The order of the low levels of LiHeH₂⁵⁺ (line with spacings R, 3R/2 and R, R = 1.25 bohr)

Two electrons move in the continuum around fixed nuclei: Li, H(1), He and H(2) lie on a line in that order, with spacings R, 3R/2 and R, where R = 1.25. In atomic units Ĥ = h₁ + h₂ + 1/r₁₂, with h = −∇²/2 − 3/r_Li − 1/r_H(1) − 2/r_He − 1/r_H(2). Energies omit the nuclear repulsion, 2/1.25 + 3/1.25 + 2/1.875 + 1/3.125 + 6/3.125 + 3/4.375 ≈ 7.992. The point group is C∞v, of whose rotations about the z axis only multiples of 45° are used to sort the states. Levels are numbered 1¹Σ⁺, 2¹Σ⁺, … in each sector. How much of their order can be proved?

Bounds are rounded outwards (lower ones down, upper ones up). Gaps come from the printed numbers.

The states of h below −1.24 are counted by the eigenvalues above 1 of its Birman–Schwinger kernel. Expanding that in 2024 Sturmians, with a bound on the rest, shows that eigenvalue number 25 is at most 0.973, so there are only 24: 10×σ + 5×π + 2×δ. Gaussian orbitals |i⟩ approximate those, and 4×σ + 3×π more allow for correlation. Bounds on their residuals prove h ≥ Σ eᵢ|i⟩⟨i| − 1.24(1 − P), where P projects on all 34. These are the main ones used below, with their radius about the centre of charge, their mean inverse distance from each kind of centre (which shows where they sit) and their e:

orbital | √⟨r²⟩ | ⟨1/r_Li⟩ | ⟨1/r_H(1)⟩ | ⟨1/r_He⟩ | ⟨1/r_H(2)⟩ | e
1σ | 1.74 | 2.97 | 0.85 | 0.33 | 0.23 | −6.201
2σ | 1.62 | 0.35 | 0.59 | 1.95 | 0.79 | −4.317
3σ | 1.33 | 0.85 | 1.41 | 0.65 | 0.41 | −3.492
1π | 1.92 | 0.75 | 0.70 | 0.40 | 0.28 | −2.673
4σ | 2.6 | 0.37 | 0.49 | 0.80 | 1.16 | −2.465
5σ | 2.7 | 0.77 | 0.52 | 0.32 | 0.24 | −2.298
2π | 2.2 | 0.45 | 0.49 | 0.64 | 0.47 | −2.240
6σ | 2.5 | 0.48 | 0.50 | 0.65 | 0.41 | −1.963

Without repulsion a configuration has its bare energy, the sum of its e. A state with an electron outside P is only known to lie above −6.201 − 1.24 = −7.441, a ceiling on every bound from these orbitals. Bazley's projection restores part of the repulsion: by Cauchy–Schwarz, 1/r₁₂ is at least the operator that is (Q r₁₂ Q)⁻¹ on a set Q of configurations and 0 elsewhere, so that replacement lowers every level. Here Q holds all 1156 products, and the true Ĥ in the same space gives upper bounds (37 s). Each gap is relative to the level's distance below the one-electron ion at −6.195.

level | leading configuration (uncertified) | its bare energy | lower | upper | gap
1¹Σ⁺ | (1σ)² 95% | −6.201 − 6.201 = −12.402 | −10.859 | −10.691 | 3.7%
1³Σ⁺ | 1σ 2σ 99% | −6.201 − 4.317 = −10.518 | −10.182 | −10.171 | 0.28%
2¹Σ⁺ | 1σ 2σ 98% | −6.201 − 4.317 = −10.518 | −10.178 | −10.164 | 0.35%
2³Σ⁺ | 1σ 3σ 95% | −6.201 − 3.492 = −9.693 | −9.056 | −9.033 | 0.81%
3¹Σ⁺ | 1σ 3σ 87% | −6.201 − 3.492 = −9.693 | −8.955 | −8.892 | 2.3%
3³Σ⁺ | 1σ 4σ 91% | −6.201 − 2.465 = −8.666 | −8.349 | −8.334 | 0.70%
4¹Σ⁺ | 1σ 4σ 83% | −6.201 − 2.465 = −8.666 | −8.327 | −8.299 | 1.3%
1³Π | 1σ 1π 76% | −6.201 − 2.673 = −8.874 | −8.308 | −8.294 | 0.67%
1¹Π | 1σ 1π 66% | −6.201 − 2.673 = −8.874 | −8.289 | −8.272 | 0.82%
2³Π | 1σ 2π 71% | −6.201 − 2.240 = −8.441 | −7.997 | −7.976 | 1.2%
2¹Π | 1σ 2π 58% | −6.201 − 2.240 = −8.441 | −7.960 | −7.925 | 2.0%
4³Σ⁺ | 1σ 5σ 78% | −6.201 − 2.298 = −8.499 | −7.947 | −7.924 | 1.3%
5¹Σ⁺ | 1σ 5σ 63% | −6.201 − 2.298 = −8.499 | −7.914 | −7.879 | 2.1%
5³Σ⁺ | 1σ 6σ 80% | −6.201 − 1.963 = −8.164 | −7.770 | −7.746 | 1.5%

The same calculation puts every other level at −7.721 or above, so exactly 5·1 + 2·2 + 5·3 + 2·6 = 36 states lie lower, counting each level's spin and spatial degeneracy. The proved order is 1¹Σ⁺ < {1³Σ⁺, 2¹Σ⁺} < 2³Σ⁺ < 3¹Σ⁺ < 3³Σ⁺ < {4¹Σ⁺, 1³Π} < 1¹Π < 2³Π < {2¹Π, 4³Σ⁺} < 5¹Σ⁺ < 5³Σ⁺, with overlapping enclosures in braces. Repulsion puts 4¹Σ⁺ below 1¹Π, although 1σ 4σ starts 0.208 above 1σ 1π.

Separate Temple–Lehmann bounds with correlated Gaussians narrow 1¹Σ⁺ to [−10.7052515, −10.7051917], 1³Σ⁺ to [−10.1718493, −10.1717734], 2¹Σ⁺ to [−10.16543, −10.16516] and 1³Π to [−8.29829, −8.29553]. That sharpens the order to 1¹Σ⁺ < 1³Σ⁺ < 2¹Σ⁺ < 2³Σ⁺ < 3¹Σ⁺ < 3³Σ⁺ < 4¹Σ⁺ < 1³Π < 1¹Π < 2³Π < {2¹Π, 4³Σ⁺} < 5¹Σ⁺ < 5³Σ⁺.

Where one configuration makes up at least half of both a triplet and a singlet of the same symmetry, the best of these enclosures test Hund's rule. The means are those of the pure configuration in each spin:

configuration | levels | ⟨r₁₂⟩ | ⟨1/r₁₂⟩ | singlet − triplet | lower level
1σ 2σ | 1³Σ⁺, 2¹Σ⁺ | 3.09, 3.09 | 0.345, 0.354 | [0.0063434, 0.0066893] | triplet
1σ 3σ | 2³Σ⁺, 3¹Σ⁺ | 1.80, 1.69 | 0.685, 0.865 | [0.078, 0.164] | triplet
1σ 4σ | 3³Σ⁺, 4¹Σ⁺ | 3.74, 3.71 | 0.346, 0.382 | [0.007, 0.050] | triplet
1σ 1π | 1³Π, 1¹Π | 1.80, 1.71 | 0.678, 0.781 | [0.00653, 0.02629] | triplet
1σ 2π | 2³Π, 2¹Π | 2.96, 2.94 | 0.426, 0.464 | [0.016, 0.072] | triplet
1σ 5σ | 4³Σ⁺, 5¹Σ⁺ | 1.98, 1.93 | 0.618, 0.738 | [0.010, 0.068] | triplet